Which solvable potential comes closest to a Gaussian shell in two dimensions?

In the continuum in two dimensions, H = −∇² + V(r) (ħ = 1, mass ½), with V(r) = −2e^(−(r − 2)²). With n radial nodes, bound the levels (n = 0, m = 0), (n = 0, |m| = 1) and (n = 0, |m| = 2) by pointwise comparison with solvable potentials. Errors, in brackets, are relative to the binding energy.

Bounds are rounded outwards (lower ones down, upper ones up). Errors and the gap come from the printed numbers.

Let U be V plus the centrifugal term. If U − W ≥ c everywhere, min–max puts each level above c plus W's level, and U − W ≤ c puts it below. Each c is proved in interval arithmetic, for rounded parameters. Only some of the forms tried are listed. On each side the last is the best, leaving aside any that barely improves on a simpler one. Errors are measured from the middle of the node count's interval.

For n = 0, m = 0, U = −2e^(−(r − 2)²) − 0.25/r², and a validated node count gives −1.030 < E < −1.029.
- The Pöschl–Teller form, W = α²s(s − 1)/sinh²(αr) − α²b(b + 1) sech²(αr), has the level −α²(b − s − 2n)² if b > s + 2n. With α = 0.16, s = 0.5 and b = 8.82: W = −0.0064/sinh²(0.16r) − 2.21727744 sech²(0.16r) and U − W ≥ −0.003, tightest at r ≈ 2.0 and ∞. Adding −(0.16·8.32)² ≈ −1.772 gives E ≥ −1.78 (73%).
- The Kratzer form, W = s(s − 1)/r² − b/r, has the level −b²/(2n + 2s)². With s = 5.93 and b = 31.5: W = 29.2349/r² − 31.5/r and U − W ≤ 6.5, tightest at r ≈ 1.7 and 3.1. Adding −(31.5/11.86)² ≈ −7.054 gives E ≤ −0.55 (47%).
- The pseudoharmonic form, W = s(s − 1)/r² + b²r², has the level b(4n + 2s + 1). With s = 2.64 and b = 0.592: W = 4.3296/r² + 0.350464r² and U − W ≤ −4.38, tightest at r ≈ 1.5 and 2.9. Adding 0.592·6.28 ≈ 3.718 gives E ≤ −0.66 (36%).
The gap is 109%. This is how far the two best curves lie from U:
r | 0.49 | 1.2 | 2 | 2.8 | 3.8
probability inside r | 2% | 15% | 51% | 85% | 98%
Pöschl–Teller, below | 2.00 | 1.08 | 0.01 | 0.77 | 1.49
pseudoharmonic, above | 14.98 | 0.36 | 0.17 | 0.01 | 1.08

For n = 0, |m| = 1, U = −2e^(−(r − 2)²) + 0.75/r², and a validated node count gives −0.6490 < E < −0.6489.
- The Morse form, W = α²b²(e^(−2α(r − s)) − 2e^(−α(r − s))), has the level −α²(b − n − ½)² if b > n + ½, on the whole line, which only lowers it. With α = 0.74, s = 1.78 and b = 1.85: W = 1.874161[e^(−1.48(r − 1.78)) − 2e^(−0.74(r − 1.78))] and U − W ≥ −0.0274, tightest at r ≈ 0.53, 2.2 and ∞. Adding −(0.74·1.35)² ≈ −0.9980 gives E ≥ −1.026 (58%).
- Kratzer, with s = 5.98 and b = 31.1: W = 29.7804/r² − 31.1/r and U − W ≤ 6.4213, tightest at r ≈ 1.7 and 3.1. Adding −(31.1/11.96)² ≈ −6.7617 gives E ≤ −0.340 (48%).
- Pseudoharmonic, with s = 2.92 and b = 0.604: W = 5.6064/r² + 0.364816r² and U − W ≤ −4.5312, tightest at r ≈ 1.5 and 2.8. Adding 0.604·6.84 ≈ 4.1314 gives E ≤ −0.399 (39%).

For n = 0, |m| = 2, U = −2e^(−(r − 2)²) + 3.75/r², and a validated node count gives −0.02972 < E < −0.02971.
- The search found no useful lower bound of this kind.
- Pseudoharmonic, with s = 66.9 and b = 0.00534: W = 4408.71/r² + 0.0000285156r² and U − W ≤ −0.70883, tightest at r ≈ 110. Adding 0.00534·134.8 ≈ 0.719832 gives E ≤ 0.0111 (137%).

By these comparisons, the step from (n = 0, m = 0) up to (n = 0, |m| = 1) is at most 1.4.